Five neutrons in the 0j15/2 shell with pairing and a hexadecapole force: bounds on the ground state

Five neutrons occupy one j = 15/2 orbit, a finite basis of 16 states. In MeV,
H = −2 n₀ − 0.56 n₂ + 0.11 n₄ + 0.44 n₆ + 0.16 n₈ − 0.34 n₁₀ − 0.16 n₁₂ + 0.47 n₁₄,
where n_J counts the pairs of angular momentum J = 0, 2, …, 14. The pair energies are those of a hexadecapole–hexadecapole attraction, rounded, with a further 1 MeV of attraction for J = 0. Bound E, the lowest of the 190 levels with any total spin I.

Bounds are rounded outwards (lower ones down, upper ones up), and the certificate's collected terms down. Gaps and percentages come from the printed numbers.

⟨H⟩ depends only on the mean n_J ≥ 0, so minimizing it under any conditions that every state obeys bounds E from below. There are 5·4/2 = 10 pairs, so E ≥ 10·(−2) = −20. That minimum has n₀ = 10.

The square of the rank-k multipole operator (k = 1, …, 15) can't be negative. Recoupled into pairs, it is G_k = 5 + 2 Σ R_k(J) n_J ≥ 0, with R_k(J) = −16{15/2 15/2 J; 15/2 15/2 k} (a 6j symbol). With v particles unpaired (the seniority), the quasi-spin Casimir gives n₀ = (5 − v)(13 − v)/32. The levels divide into 1 with v = 1, 27 with v = 3 and 162 with v = 5, so n₀ ≤ 3/2.

Of these 16 inequalities the minimum violates nine. Each step imposes the violated one that raises the bound most. Only the closest runners-up are named, and bounds come from the unrounded minima.
1. G₁₅ ≈ 5 − 2 n₀ − 1.3725 n₂ − 0.5635 n₄ − 0.1342 n₆ − 0.0175 n₈ − 0.0011 n₁₀ − 3×10⁻⁵ n₁₂ − 2×10⁻⁷ n₁₄ is −15 there. Imposing G₁₅ ≥ 0 gives E ≥ −7.55, at n₀ ≈ 2.50 and n₁₀ ≈ 7.50. In its place, n₀ ≤ 3/2 would give −7.76, G₁ (which was −15) would give −8.76 and G₃ (which was −15) would give −9.52.
2. G₁₁ ≈ 5 − 2 n₀ + 1.0073 n₂ − 0.7545 n₄ + 0.5643 n₆ − 0.1978 n₈ − 0.6286 n₁₀ − 0.1167 n₁₂ − 0.0035 n₁₄ is −4.71 there. Imposing G₁₁ ≥ 0 gives E ≥ −5.89, at n₀ ≈ 2.25, n₂ ≈ 0.362 and n₁₂ ≈ 7.39. In its place, n₀ ≤ 3/2 would give −6.21, G₁ (which was −2.1) would give −7.04 and G₅ (which was −2.9) would give −7.09.
3. Imposing n₀ ≤ 3/2 gives E ≥ −5.87, at n₀ = 3/2, n₂ ≈ 1.45, n₁₀ ≈ 5.16 and n₁₂ ≈ 1.89. In its place, G₃ (which was −5.0) would give −5.88.
4. G₁ = 5 − (510 n₀ + 486 n₂ + 430 n₄ + 342 n₆ + 222 n₈ + 70 n₁₀ − 114 n₁₂ − 330 n₁₄)/255 is −1.34 there. Imposing G₁ ≥ 0 gives E ≥ −5.60, at n₀ = 3/2, n₂ ≈ 1.11, n₁₀ ≈ 4.41 and n₁₂ ≈ 2.98.
Now all 16 hold, and G₁₅ is no longer tight. For a certificate, subtract the conditions with rounded multipliers, collect terms, and give all 10 pairs the lowest coefficient:
H ≥ H − 0.0669 G₁₁ − 1.22 (3/2 − n₀) − 0.202 G₁
≥ −3.1745 − 0.2422 n₀ − 0.2424 n₂ + 0.5011 n₄ + 0.6731 n₆ + 0.3490 n₈ − 0.2425 n₁₀ − 0.2425 n₁₂ + 0.2088 n₁₄
≥ −3.1745 − 10·0.2425 ≥ −5.60.
Leaving out one group at a time, the linear program falls to −7.71 without the odd-rank G_k and to −5.61 without seniority, and can spare the even-rank G_k.

Trial states in this sector bound E from above. The one of seniority 1, with n_J ≈ 1.50, 0.36, 0.64, 0.93, 1.21, 1.50, 1.79, 2.07, gives E ≤ −2.34. The best vector in 190 determinants (10 ms), with n_J ≈ 1.07, 0.90, 0.12, 0.41, 1.07, 2.90, 2.64, 0.89, gives E ≤ −3.26. The best vector's excess of 2.34 MeV over −5.60 comes from the certificate's terms (multiplier times value in the unrounded state), led by 0.5915·1.07 for n₈ (27%), 1.22·0.432 for (3/2 − n₀) (23%), 0.4513·0.891 for n₁₄ (17%), 0.9156·0.414 for n₆ (16%) and 0.202·1.00 for G₁ (9%).

For O of the form a†a†a† (T1) or a†a†a (T2), the three-body terms of O†O + OO† ≥ 0 cancel, which leaves 40 matrix conditions on the n_J, of size ≤ 8. Step 4 violates 17, above all T2 at rank 13/2. That one implies −75 n₀ + 51 n₂ − 13 n₄ + 93 n₆ + 83 n₈ + 8 n₁₀ − 16 n₁₂ + 13 n₁₄ ≥ 0, where step 4 has −68, and this cut alone gives −5.03. With all 40, a minimum (uncertified) has n_J ≈ 1.28, 1.16, 0.00, 0.00, 0.67, 3.92, 2.84, 0.14.
conditions | E ≥ | gap | time
sum rules | −20.00 | 435% | <1 ms
linear program | −5.60 | 61% | 1 ms
+ T1 | −5.60 | 61% | 20 ms
+ T2 | −4.82 | 41% | 0.1 s
Gaps to the upper bound are shares of the 3.85 MeV of binding below 0.59, the mean energy of all states. So −4.82 ≤ E ≤ −3.26 MeV, with the lower bound from the T2 row, whose own certificate isn't printed.

At fixed I, Σ J(J + 1) n_J is fixed too, and each spin gets its own two lower bounds and upper bound. Here are eight of them.
I | levels | linear program | + T1, T2 | E ≤
1/2 | 2 | −2.91 | −2.25 | 0.22
3/2 | 4 | −4.52 | −3.96 | −1.47
5/2 | 6 | −4.51 | −3.95 | −0.92
7/2 | 8 | −4.49 | −3.95 | −2.33
9/2 | 9 | −4.46 | −3.94 | −2.24
11/2 | 11 | −4.42 | −3.92 | −1.39
13/2 | 11 | −4.37 | −3.88 | −1.92
15/2 | 13 | −5.32 | −4.39 | −3.26
The ground state lies at or below −3.26. Run on all 27 possible spins, listed or not, the linear program leaves 3/2 ≤ I ≤ 33/2 for it, the least bound among the rest being −3.14 at I = 35/2. Adding T1 and T2 leaves 3/2 ≤ I ≤ 25/2, the least bound among the rest being −3.15 at I = 27/2. The least of all the spins' bounds, at I = 15/2, sharpens the result to E ≥ −4.39 MeV.